Quantum Max Cut on a 4-regular graph with 9 vertices and 18 edges, with weights

On 9 qubits, hᵢⱼ = (1 − SWAPᵢⱼ)/2 projects on a singlet. Bound the top eigenvalue λ of Σ w hᵢⱼ over the 18 edges:
w = 3 on 1–2, 3–4, 7–8
w = 2 on 1–9, 2–8, 3–9, 4–7, 5–8, 6–7
w = 1 on 1–4, 1–5, 2–3, 2–6, 3–6, 4–5, 5–6, 7–9, 8–9

Bounds are rounded outwards (lower ones down, upper ones up). Percentages come from the printed bounds, and the share of λ that the matching achieves is rounded down.

Any state's score bounds λ from below. A maximum cut, {1,4,6,8,9} | {2,3,5,7}, misses 1–4, 1–9, 2–3, 8–9, and scores 25/2 as a product state. Singlets on the matching 1–2, 3–4, 5–6, 7–8 leave 1/4 on the other edges, and score 10 + 20/4 = 15.

From above, a star of d edges has Σh ≤ (d+1)/2, so the positive parts of 2⟨h⟩ − 1 form a fractional matching. Its dual, yᵢ + yⱼ ≥ w with y = 3 on {1}, 2 on {3,8} and 1 on {4,6,7} (0 elsewhere), gives λ ≤ (30 + 10)/2 = 20.

Squares of Hermitian operators are nonnegative, and expand by h² = h and {hᵢⱼ, hᵢₖ} = (hᵢⱼ + hᵢₖ − hⱼₖ)/2. Images are under (1 3)(2 4)(5 6)(7 8).
  (6 − 4h₁₂ − (h₁₄ + h₁₅) − 3h₁₉)² = 36 − 22h₁₂ − 7(h₁₄ + h₁₅) − 18h₁₉ − 2(h₂₄ + h₂₅) − 6h₂₉ − 0.5h₄₅ − 1.5(h₄₉ + h₅₉), weight 31, 2 images
  (7 − 4h₁₂ − h₂₃ − 3(h₂₆ + h₂₈))² = 49 − 26h₁₂ − 8h₂₃ − 21(h₂₆ + h₂₈) − 2h₁₃ − 6(h₁₆ + h₁₈) − 1.5(h₃₆ + h₃₈) − 4.5h₆₈, weight 7, 2 images
  (10 − 2h₁₅ − 4h₄₅ − 5(h₅₆ + h₅₈))² = 100 − 22h₁₅ − 40h₄₅ − 47.5(h₅₆ + h₅₈) − 4h₁₄ − 5(h₁₆ + h₁₈) − 10(h₄₆ + h₄₈) − 12.5h₆₈, weight 3, 2 images
  (9 − 4(h₂₈ + h₅₈ + h₇₈) − 2h₈₉)² = 81 − 36(h₂₈ + h₅₈ + h₇₈) − 20h₈₉ − 8(h₂₅ + h₂₇ + h₅₇) − 4(h₂₉ + h₅₉ + h₇₉), weight 12, 2 images
The weighted sum is ≥ 0, with constant 2×31×36 + 2×7×49 + 2×3×100 + 2×12×81 = 5462. Dropping non-edges, each coefficient of −h should reach 288w:
  1–2, 3–4: 31×22 + 7×26 = 864
  1–4, 2–3: 31×7 + 7×8 + 3×4 = 285, short by 3 each
  1–5, 3–6: 31×7 + 7×1.5 + 3×22 = 293.5
  1–9, 3–9: 31×18 = 558, short by 18 each
  2–6, 4–5: 31×0.5 + 7×21 + 3×40 = 282.5, short by 5.5 each
  2–8, 4–7: 7×21 + 12×36 = 579
  5–6: 2×3×47.5 = 285, short by 3
  5–8, 6–7: 3×47.5 + 12×36 = 574.5, short by 1.5 each
  7–8: 2×12×36 = 864
  7–9, 8–9: 12×4 + 12×20 = 288
Since h ≤ 1, λ ≤ (5462 + 59)/288 < 19.1702.

Diagonalization certifies 17.62186 ≤ λ ≤ 17.62187. Measured from the lower end, the stars are 13% off and these squares 8.8%. At level k of a hierarchy, a semidefinite program finds the best sum of squares of degree-k polynomials in Paulis or swaps:
  Pauli level 1 (20 moments): λ ≤ 25.3246, 44% off
  swap level 1 (218 moments): λ ≤ 18.0224, 2.3% off
  Pauli level 2 (218 moments, 0.1 s): λ ≤ 17.7715, 0.85% off
  swap level 1 plus products of two edges (891 moments, 2 s): λ ≤ 17.62187, <0.001% off

Uncertified ⟨h⟩ at swap level 1 (in brackets, the top eigenstate), for one edge of each symmetry class: 0.78 (0.82) on 1–2, 0.38 (0.36) on 1–4, 0.41 (0.46) on 1–5, 0.63 (0.56) on 1–9, 0.44 (0.35) on 2–6, 0.57 (0.47) on 2–8, 0.67 (0.62) on 5–6, 0.71 (0.75) on 5–8, 0.62 (0.66) on 7–8, 0.35 (0.31) on 7–9. The relaxation puts 12.270 on the 36 pairs within {1…9}, where a total spin ≥ 1/2 allows (9 − 1)(9 + 3)/8 = 12. That constraint alone gives 17.8551, closing 42% of the gap.

Total spin 9/2 scores 0. For each lower total spin S, the top eigenvalue, and its bound from swap level 1 with ⟨hS²⟩ = S(S+1)⟨h⟩ imposed:
  S = 7/2, irrep [8,1], dimension 9 − 1 = 8: x/2 ≈ 6.400, where x⁴ − 31x³ + 339x² − 1557x + 2556 = 0; bound 6.410
  S = 5/2, irrep [7,2], dimension 36 − 9 = 27: 11.519; bound 12.021
  S = 3/2, irrep [6,3], dimension 84 − 36 = 48: 15.567; bound 15.935
  S = 1/2, irrep [5,4], dimension 126 − 84 = 42: 17.622; bound 17.845
Only S = 1/2 has a bound reaching λ.

By the printed squares alone, the matching achieves 15/19.1702 ≥ 78.2% of λ.